Extinction rate of an epidemic with a latent stage

Each site of an infinite chain is empty (0) or holds a particle (exposed, E, or infectious, I). Strings of adjacent sites change as follows:
I → 0 at rate 1
E → I at rate 0.75
I0 → IE and 0I → EI at rate 0.5 each
IE → II and EI → II at rate 1 each
Bound the gap α above the empty state: the supremum of the rates at which the mean particle number decays exponentially from every finite start.

Bounds are rounded outwards (lower ones down, upper ones up). The percentage width comes from the printed bounds.

Let [w] count the occurrences of a pattern w, with * for any site, and let a prime denote the expected rate of change. Empty sites can be eliminated, as in [E0] = [E] − [EE] − [EI]. Then
[E]′ = −0.75[E] + [I] − 1.5[EI] − 1.5[IE] − [II]
[I]′ = 0.75[E] − [I] + [EI] + [IE]
[EE]′ = −1.5[EE] + 0.5[E*I] − 1.5[EEI] − 0.5[EII] + 0.5[I*E] − 1.5[IEE] − 0.5[IIE]
[EI]′ = 0.5[I] + 0.75[EE] − 3.25[EI] − 0.5[II] + [EEI] + 0.5[I*I] − 1.5[IEI] − 0.5[III]
[IE]′ = 0.5[I] + 0.75[EE] − 3.25[IE] − 0.5[II] + 0.5[I*I] + [IEE] − 1.5[IEI] − 0.5[III]
[II]′ = 1.75[EI] + 1.75[IE] − 2[II] + 2[IEI]

Lower bounds. These equations need not close. It is enough to find a combination F, at least a multiple of the particle number, with F′ ≤ −γF in every finite configuration; then α ≥ γ.
- F = [E] + [I] has F′ = −0.5[EI] − 0.5[IE] − [II]. On the configurations E, I, EE, EI, IE, II, −F′/F is 0, 0, 0, 0.25, 0.25, 0.50. In general −F′ = 0.5[EI] + 0.5[IE] + [II] ≥ 0, which does not show decay.
- F = 100[E] + 74[I] − 47[EE] − 40[EI] − 42[IE] − 33[II] = 51[E] + 41[I] + 42[0E] + 33[0I] + 7[E0] + 2[EE] has F′ = −19.5[E] − 15[I] + 9[EE] − 3.75[EI] + 2.75[IE] + 7[II] − 23.5[E*I] + 30.5[EEI] + 23.5[EII] − 23.5[I*E] − 41[I*I] + 28.5[IEE] + 57[IEI] + 23.5[IIE] + 41[III]. On the configurations E, I, EE, EI, IE, II, −F′/F is 0.20, 0.20, 0.20, 0.29, 0.24, 0.20. In general −F′ − 0.19F = 0.43[E] + 0.21[I] + 0.73[0I] + 0.07[E0] + 1.15[EI] + 0.23[IE] + 11[0EI] + 23.5[E0I] + 4[EEI] + 23.5[I0E] + 41[I0I] + 5[IE0] ≥ 0, so α ≥ 0.19.

Upper bounds. Ending the process once its particles span more than 2 sites only speeds the decay. The shapes E, I, EE, EI, IE, II then have the generator G = [[−0.75,0.75,0,0,0,0], [0,−2,0,0.5,0.5,0], [0,0,−1.5,0.75,0.75,0], [1,0,0,−3.25,0,1.75], [1,0,0,0,−3.25,1.75], [0,2,0,0,0,−3]]. The vector f = (54, 19, 43, 29, 29, 15) has −Gf = (26.25, 9, 21, 14, 14, 7) ≤ 0.489f, so α ≤ 0.489. Widths 1, 2, 3, 5, 7 with f optimized give 0.750, 0.483, 0.361, 0.272, 0.2481 (the last in 2 s).

An F with F′ ≥ −γF likewise gives α ≤ γ. Linear programs over the patterns up to each length, verified in integers, give:
length | α ≥ | α ≤ | seconds
1 | none | 1.00 | 0.2
2 | 0.198 | 0.460 | 0.2
3 | 0.232 | 0.317 | 0.3
4 | 0.237 | 0.272 | 0.7
5 | 0.2386 | 0.255 | 7

So 0.2386 ≤ α ≤ 0.2481, a width of 3.8% of the upper bound. Of the lengths tried, 2 is the first to prove exponential extinction.